Three strictly correlated electrons in a nanocrystal of 15 cubes

In continuous space, the density ρ is constant on unit cubes, listed with their lowest corners: A (2,2,0) 0.15, B (2,3,0) 0.1, C (3,0,1) 0.25, D (0,1,1) 0.1, E (1,1,1) 0.1, F (2,1,1) 0.2, G (3,1,1) 0.25, H (4,1,1) 0.45, J (0,2,1) 0.1, K (2,2,1) 0.15, L (0,3,1) 0.1, M (0,4,1) 0.2, P (0,5,1) 0.45, Q (3,1,2) 0.25, R (0,4,2) 0.15. Pairs at distance d repel with w = 1/d. V is the least mean repulsion of any plan, a joint distribution of the 3 positions with density ρ.

Bounds on V are rounded outwards (lower ones down, upper ones up). Gaps come from the printed numbers.

With ∫rρ = (6.85, 7.9, 4.65) and ∫r²ρ = 59.900, the mean d² of a pair is at most (59.900 − 130.955/3) ≈ 16.25, which would need a fixed centre of mass. As w is falling and convex in d², V ≥ 0.744.

A plan on cell centres becomes a continuous one, with the same distances, when all particles slide together across their cells. This one gives V ≤ 0.966:
probability | cells | d² | repulsion, rounded
0.05 | ACR | 6, 12, 26 | 0.4082 + 0.2887 + 0.1961 = 0.8930
0.1 | APQ | 14, 6, 26 | 0.2673 + 0.4082 + 0.1961 = 0.8716
0.1 | BGR | 6, 9, 19 | 0.4082 + 0.3333 + 0.2294 = 0.9709
0.05 | CHL | 2, 18, 20 | 0.7071 + 0.2357 + 0.2236 = 1.1664
0.15 | CKP | 5, 34, 13 | 0.4472 + 0.1715 + 0.2774 = 0.8961
0.1 | DGP | 9, 16, 25 | 0.3333 + 0.2500 + 0.2000 = 0.7833
0.05 | EGP | 4, 17, 25 | 0.5000 + 0.2425 + 0.2000 = 0.9425
0.05 | EHP | 9, 17, 32 | 0.3333 + 0.2425 + 0.1768 = 0.7526
0.2 | FHM | 4, 13, 25 | 0.5000 + 0.2774 + 0.2000 = 0.9774
0.1 | HJQ | 17, 2, 11 | 0.2425 + 0.7071 + 0.3015 = 1.2511
0.05 | HLQ | 20, 2, 14 | 0.2236 + 0.7071 + 0.2673 = 1.1980

For a lower bound, take any plan and round each coordinate up or down at random, independently and without bias, to a mesh of spacing h. That adds a variance of h²/6 on average, so if w″ ≤ κ the repulsion rises by at most κh²/6 for each pair and axis, or 3κh²/2 in all. Lowering 1/d to (3c² − d²)/(2c³) for d < c makes κ = 2/c³. Whatever the plan, each cell's weight goes equally to its corners, giving node occupations m. So for any potential u on the nodes, the rounded plan costs at least the mesh bound, Σmu + min(repulsion − Σu), minimized over all their configurations. For h = 1 and c = 3.3, with an optimal u rounded:
y = 2, z = 0, x = 2, 3: m = 0.01875, 0.01875; u = 0.238, 0.24
y = 3, z = 0, x = 2, 3: m = 0.03125, 0.03125; u = 0.235, 0.236
y = 4, z = 0, x = 2, 3: m = 0.0125, 0.0125; u = 0.182, 0.161
y = 0, z = 1, x = 3, 4: m = 0.03125, 0.03125; u = 0.182, 0.162
y = 1, z = 1, x = 0, 1, 2, 3, 4, 5: m = 0.0125, 0.025, 0.0375, 0.0875, 0.11875, 0.05625; u = 0.118, 0.19, 0.249, 0.277, 0.239, 0.155
y = 2, z = 1, x = 0, 1, 2, 3, 4, 5: m = 0.025, 0.0375, 0.075, 0.09375, 0.0875, 0.05625; u = 0.178, 0.251, 0.313, 0.32, 0.273, 0.171
y = 3, z = 1, x = 0, 1, 2, 3: m = 0.025, 0.025, 0.05, 0.05; u = 0.17, 0.261, 0.321, 0.311
y = 4, z = 1, x = 0, 1, 2, 3: m = 0.0375, 0.0375, 0.0125, 0.0125; u = 0.122, 0.204, 0.234, 0.205
y = 5, z = 1, x = 0, 1: m = 0.08125, 0.08125; u = 0.065, 0.122
y = 6, z = 1, x = 0, 1: m = 0.05625, 0.05625; u = 0.003, 0.035
y = 0, z = 2, x = 3, 4: m = 0.03125, 0.03125; u = 0.186, 0.155
y = 1, z = 2, x = 0, 1, 2, 3, 4, 5: m = 0.0125, 0.025, 0.0375, 0.11875, 0.15, 0.05625; u = 0.119, 0.194, 0.253, 0.279, 0.24, 0.153
y = 2, z = 2, x = 0, 1, 2, 3, 4, 5: m = 0.025, 0.0375, 0.05625, 0.10625, 0.11875, 0.05625; u = 0.16, 0.25, 0.312, 0.323, 0.275, 0.174
y = 3, z = 2, x = 0, 1, 2, 3: m = 0.025, 0.025, 0.01875, 0.01875; u = 0.16, 0.253, 0.311, 0.294
y = 4, z = 2, x = 0, 1: m = 0.05625, 0.05625; u = 0.123, 0.212
y = 5, z = 2, x = 0, 1: m = 0.1, 0.1; u = 0.066, 0.123
y = 6, z = 2, x = 0, 1: m = 0.05625, 0.05625; u = 0, 0.033
y = 1, z = 3, x = 3, 4: m = 0.03125, 0.03125; u = 0.222, 0.176
y = 2, z = 3, x = 3, 4: m = 0.03125, 0.03125; u = 0.261, 0.218
y = 4, z = 3, x = 0, 1: m = 0.01875, 0.01875; u = 0.085, 0.149
y = 5, z = 3, x = 0, 1: m = 0.01875, 0.01875; u = 0.039, 0.085
Rounded down, Σmu is 0.6011 and the minimum is 0.1904, with particles at (5, 1, 1), (0, 2, 1) and (2, 3, 2).

Finer meshes, with upper bounds from sliding plans across cells of side h (the best of which stands for V in gap/V), give
h | nodes | c | mesh bound | 3κh²/2, rounded up | V ≥ | V ≤ | gap/V | time
1 | 64 | 3.3 | 0.791 | 0.084 | 0.707 | 0.966 | 29% | 0.07 s
1/2 | 279 | 2.7 | 0.845 | 0.039 | 0.806 | 0.897 | 10% | 2 s

Averages over the finest plan (uncertified):
one electron in | the others' centre | nearest neighbour
A, around (2.5, 2.5, 0.5) | (2.0, 3.0, 2.1) | 2.5
B, around (2.5, 3.5, 0.5) | (2.0, 2.0, 1.9) | 2.9
C, around (3.5, 0.5, 1.5) | (1.8, 3.5, 1.6) | 2.3
D, around (0.5, 1.5, 1.5) | (2.4, 3.4, 1.4) | 3.0
E, around (1.5, 1.5, 1.5) | (2.4, 3.5, 1.5) | 2.8
F, around (2.5, 1.5, 1.5) | (2.6, 3.1, 1.6) | 2.2
G, around (3.5, 1.5, 1.5) | (1.2, 3.4, 1.5) | 2.7
H, around (4.5, 1.5, 1.5) | (1.5, 3.1, 1.6) | 2.3
J, around (0.5, 2.5, 1.5) | (3.1, 2.4, 1.5) | 3.2
K, around (2.5, 2.5, 1.5) | (2.0, 3.1, 1.5) | 2.4
L, around (0.5, 3.5, 1.5) | (3.7, 1.3, 1.8) | 3.7
M, around (0.5, 4.5, 1.5) | (3.5, 1.4, 1.6) | 3.8
P, around (0.5, 5.5, 1.5) | (2.8, 1.6, 1.5) | 3.9
Q, around (3.5, 1.5, 2.5) | (1.9, 2.8, 1.3) | 2.1
R, around (0.5, 4.5, 2.5) | (3.1, 1.9, 1.2) | 3.6